Lehmann's bounds on four ³A′ levels of BH₂⁵⁺ (isosceles triangle with apex angle 120°, R = 2 bohr)

Two electrons move in the continuum around fixed nuclei: B and H(2) are each a distance R from H(1), at an angle of 120°, where R = 2. In atomic units Ĥ = h₁ + h₂ + 1/r₁₂, with h = −∇²/2 − 5/r_B − 1/r_H(1) − 1/r_H(2). Energies omit the nuclear repulsion, 1/2 + 5/2 + 5/3.464 ≈ 4.443. The point group is Cs, with B at (0.76, 0, 0), H(1) at (−1.13, −0.65, 0) and H(2) at (−2.65, 0.65, 0). In the sector ³A′ (totally symmetric), the levels are E₀ ≤ E₁ ≤ …, with each multiplet counted once. Enclose the lowest few together.

Energy bounds are rounded outwards (lower ones and ρ down, upper ones up), and certified gaps are rounded up. Heights above E₀ and their percentages come from the printed bounds.

The states of h below −1.77 are counted by the eigenvalues above 1 of its Birman–Schwinger kernel. Expanding that in 1518 Sturmians, with a bound on the rest, shows that eigenvalue number 16 is at most 0.961, so there are only 15: 11×a′ + 4×a″. Gaussian orbitals |i⟩ approximate those, and 10×a′ + 4×a″ more allow for correlation. Bounds on their residuals prove h ≥ Σ eᵢ|i⟩⟨i| − 1.77(1 − P), where P projects on all 29. These are the main ones used below, with their radius about the centre of charge, their mean inverse distance from each kind of centre (which shows where they sit) and their e:

orbital | √⟨r²⟩ | ⟨1/r_B⟩ | ⟨1/r_H(1)⟩ | ⟨1/r_H(2)⟩ | e
1a′ | 0.829 | 5.00 | 0.50 | 0.29 | −13.291
2a′ | 1.03 | 1.15 | 0.81 | 0.36 | −4.203
3a′ | 1.28 | 1.25 | 0.49 | 0.29 | −3.893
4a′ | 1.7 | 1.27 | 0.38 | 0.25 | −3.755
5a′ | 1.8 | 0.65 | 1.16 | 0.59 | −2.903
6a′ | 2.2 | 0.51 | 0.68 | 0.67 | −2.418
7a′ | 2.4 | 0.56 | 0.52 | 0.37 | −2.120
8a′ | 2.1 | 0.58 | 0.42 | 0.29 | −2.061

Without repulsion a configuration has its bare energy, the sum of its e. A state with an electron outside P is only known to lie above −13.291 − 1.77 = −15.061, a ceiling on every bound from these orbitals. Bazley's projection restores part of the repulsion: by Cauchy–Schwarz, 1/r₁₂ is at least the operator that is (Q r₁₂ Q)⁻¹ on a set Q of configurations and 0 elsewhere, so that replacement lowers every level.

Alone in Q, a configuration is lifted by 1/⟨r₁₂⟩, which is less than its true ⟨1/r₁₂⟩, while the others stay at their bare energies. The lowest few are:

sector | configuration | bare | ⟨r₁₂⟩ | bare + 1/⟨r₁₂⟩ | ⟨1/r₁₂⟩
³A′ | 1a′ 2a′ | −13.291 − 4.203 = −17.494 | 1.242 | −16.69 | 0.980
³A′ | 1a′ 3a′ | −13.291 − 3.893 = −17.184 | 1.072 | −16.25 | 1.13
³A′ | 1a′ 4a′ | −13.291 − 3.755 = −17.046 | 1.158 | −16.18 | 1.03
³A′ | 1a′ 5a′ | −13.291 − 2.903 = −16.194 | 2.183 | −15.74 | 0.593
³A′ | 1a′ 6a′ | −13.291 − 2.418 = −15.709 | 2.463 | −15.30 | 0.497
³A′ | 1a′ 7a′ | −13.291 − 2.120 = −15.411 | 2.291 | −14.97 | 0.537
³A′ | 1a′ 8a′ | −13.291 − 2.061 = −15.352 | 2.017 | −14.86 | 0.581

That projection supplies a ρ ≤ Eₙ. Take the lowest n Ritz functions ψ of K correlated Gaussians, with upper bounds λ and residuals r = (Ĥ − λ)ψ. If their matrix of (Ĥ − x)(Ĥ − ρ) has k negative eigenvalues, then at least k levels lie between x and ρ, so Eₙ₋ₖ > x. That is Lehmann's bound. Even with half its kinetic energy, h is certified to stay above −29. So with T the electrons' kinetic energy and any s > 0, Ĥ + c ≥ (T + s)/2 for c = 58 + s/2. Dividing the product by Ĥ + c gives a weighted bound, in which (ρ + c)μ takes the place of ‖r‖² when x is near λ, for a certified μ ≥ 2⟨r|(T + s)⁻¹|r⟩. For comparison, "one by one" estimates the gap from applying that to single functions from the top down, each taking as its ρ the better of the result for the level above and Bazley's bound on it.

³A′ has 21·20/2 (a′⊗a′) + 8·7/2 (a″⊗a″) = 238 configurations. With Q made from the lowest orbitals:

orbitals | size of Q | E₀ ≥ | E₁ ≥ | E₂ ≥ | E₃ ≥ | E₄ ≥
2 | 1 | −17.184 | −17.046 | −16.689 | −16.194 | −15.709
3 | 3 | −17.046 | −16.689 | −16.250 | −16.194 | −15.709
6 | 10 | −16.667 | −16.246 | −16.170 | −15.709 | −15.682
9 | 22 | −16.662 | −16.237 | −16.168 | −15.680 | −15.352
15 | 61 | −16.652 | −16.213 | −16.143 | −15.666 | −15.275
22 | 135 | −16.628 | −16.173 | −16.101 | −15.638 | −15.252
29 | 238 | −16.607 | −16.138 | −16.072 | −15.620 | −15.245

Take n = 4, ρ = −15.245, s = 20 and c = 68. In brackets is each Ritz value's gap to its weighted lower bound, with both rounded outwards:

K | λ₀ | λ₁ | λ₂ | λ₃ | seconds
8 | −16.093 (no bound) | −15.556 (no bound) | −15.533 (no bound) | −15.058 (no bound) | 0.5
16 | −16.441 (32.153) | −15.927 (14.034) | −15.923 (11.689) | −15.384 (7.377) | 1.2
32 | −16.564 (9.796) | −16.081 (4.269) | −16.028 (4.130) | −15.560 (3.370) | 2.5
64 | −16.595 (1.286) | −16.118 (0.813) | −16.059 (0.833) | −15.600 (0.926) | 6.0
128 | −16.5990 (0.0520) | −16.125 (0.156) | −16.0621 (0.0994) | −15.608 (0.357) | 16
256 | −16.5995 (0.0090) | −16.126 (0.033) | −16.0626 (0.0173) | −15.609 (0.075) | 48

At K = 256, the certified gaps compare with the estimates from the matrix's diagonal alone:

level | ‖r‖²/(ρ − λ) | unweighted gap | μ(ρ + c)/(ρ − λ) | weighted gap | one by one
E₀ | 6.63/1.3545 ≈ 4.9 | 21 | 0.000228·52.755/1.3545 ≈ 0.0089 | 0.0090 | 0.026
E₁ | 10.3/0.881 ≈ 12 | 12 | 0.000539·52.755/0.881 ≈ 0.032 | 0.033 | 0.52
E₂ | 7.14/0.8176 ≈ 8.7 | 8.7 | 0.000267·52.755/0.8176 ≈ 0.017 | 0.0173 | 0.032
E₃ | 7.74/0.364 ≈ 21 | 5.9 | 0.000512·52.755/0.364 ≈ 0.074 | 0.075 | 0.074

Unweighted, λ − ‖r‖²/(ρ − λ) is lower for the top function (about −36.61) than for the first (−21.50), and counting down from ρ gives the lowest bound to E₀.

level | leading configurations (uncertified) | best enclosure | height above E₀
E₀ | 1a′ 2a′ 93% | [−16.607, −16.5995] (Bazley's) | —
E₁ | 1a′ 3a′ 95% | [−16.138, −16.126] (Bazley's) | [0.4615, 0.481] (±2.1%)
E₂ | 1a′ 4a′ 94% | [−16.072, −16.0626] (Bazley's) | [0.5275, 0.5444] (±1.6%)
E₃ | 1a′ 5a′ 86% | [−15.620, −15.609] (Bazley's) | [0.9795, 0.998] (±0.94%)